Model of an ion on its first red and second blue sidebands with a Stark term and a Kerr term: lowest level of a sector

A doublet (σz = ±1, σ₊ = σ₋† = |↑⟩⟨↓|) couples to an untruncated oscillator a. In units of a's quantum,
H = a†a + 2.5σz + 0.5σz a†a + 0.25a†²a² + (aσ₊ + a†σ₋) + 0.4(a†²σ₊ + a²σ₋).
Enclose the lowest energy E among the states that H connects to |0,↑⟩ (no quanta).

Bounds are rounded outwards (lower ones down, upper ones up). Gaps, misses and percentage errors come from the printed numbers.

a²σ₋ annihilates |0,↑⟩, and a†σ₋ and a†²σ₊ alternately generate |0,↑⟩, |1,↓⟩, |3,↑⟩, |4,↓⟩, |6,↑⟩, …. In this chain d(n) = ⟨n|H|n⟩ and β(n) = ⟨n−1|H|n⟩², counting sites from 0.
|3j,↑⟩: d(2j) = 3j + 2.5 + 0.5(3j) + 0.25(3j)(3j−1) = 2.25j² + 3.75j + 2.5, β(2j) = 0.16(3j)(3j−1).
|3j+1,↓⟩: d(2j+1) = (3j+1) − 2.5 − 0.5(3j+1) + 0.25(3j+1)(3j) = 2.25j² + 2.25j − 2, β(2j+1) = 3j+1.
Thus d = 2.5, −2, 8.5, 2.5, 19, 11.5, 34, 25, … and β = 0, 1, 0.96, 4, 4.8, 7, 11.52, 10, ….

For any weight q > 0, a link can lower the energy by at most qψ(n)² + (β/q)ψ(n−1)², by a completed square. So H ≥ diag R, with R(n) = d(n) − q(n) − β(n+1)/q(n+1) and q(0) = 0. The weights q(2j) = 2(3j) and q(2j+1) = 0.25(3j+1) give
R(2j) = 2.25j² + 3.75j + 2.5 − 2(3j) − 4 = 2.25j² − 2.25j − 1.5,
R(2j+1) = 2.25j² + 2.25j − 2 − 0.25(3j+1) − 0.08(3j+2) = 2.25j² + 1.26j − 2.41.
So R = −1.5, −2.41, −1.5, 1.1, 3, … and E ≥ R(1) = −2.41.

Now keep sites 0 to 4 exact. For the tail, q(2j) = 3.2(3j) and q(2j+1) = 3j+1 give
R(2j) = 2.25j² + 3.75j + 2.5 − 3.2(3j) − 1 = 2.25j² − 5.85j + 1.5,
R(2j+1) = 2.25j² + 2.25j − 2 − (3j+1) − 0.05(3j+2) = 2.25j² − 0.9j − 3.1.
Beyond site 4, R(n) ≥ R(5) = 4.1 ≥ x = −2.306, so there the pivots of H − x, eliminated inwards by p(n) = d(n) − x − β(n+1)/p(n+1), are at least q(n). From q(5) = 7, rounding down:
p(4): 21.306 − 7/7 → 20.306
p(3): 4.806 − 4.8/20.306 → 4.569
p(2): 10.806 − 4/4.569 → 9.93
p(1): 0.306 − 0.96/9.93 → 0.209
p(0): 4.806 − 1/0.209 → 0.021
All are positive, so E ≥ −2.306. The state ψ = (4, −20, 2, −1) has Σψ² = 421 and Σdψ² = 40 − 800 + 34 + 2.5 = −723.5, and the links subtract 2(80√1 + 40√0.96 + 2√4) ≥ 246.38, so ⟨H⟩ ≤ (−723.5 − 246.38)/421 ≤ −2.303.

The coupling lowers the level by S = d(1) − E ≈ 0.305. Each row is a separate certificate, whose pivots keep more digits than the worked ones.
last site kept | lower (pivots) | upper (chain cut there) | gap/S | time
1 | −2.308 | −2.212 | 0.31 | 3 ms
2 | −2.3060 | −2.2973 | 0.029 | 4 ms
3 | −2.30484 | −2.30441 | 0.0014 | 4 ms
4 | −2.304810 | −2.304789 | 6.9e-5 | 5 ms
5 | −2.30479944 | −2.30479914 | 9.8e-7 | 4 ms
6 | −2.3047993808 | −2.3047993739 | 2.3e-8 | 4 ms

The bound −2.41 misses by 34% of S, of which 49% is ⟨R⟩ − R(1) and 51% the dropped squares. Uncertified, ⟨a†a⟩ ≈ 0.983 and ⟨σz⟩ ≈ −0.899.

Second-order perturbation theory about site 1 gives −2 − 1/4.5 − 0.96/10.5 ≈ −2.3137, which is too low by 2.9% of S.

With the couplings scaled by λ, new round weights, and the miss and S taken from each row's upper bound:
λ | bound from the least R | E | its miss/S
0.25 | −2.0300 | [−2.0196, −2.0195] | 54%
0.5 | −2.1025 | [−2.0778, −2.0777] | 32%
1.5 | −2.860 | [−2.670, −2.669] | 29%
2 | −3.440 | [−3.170, −3.169] | 23%
3 | −5.90 | [−4.72, −4.71] | 44%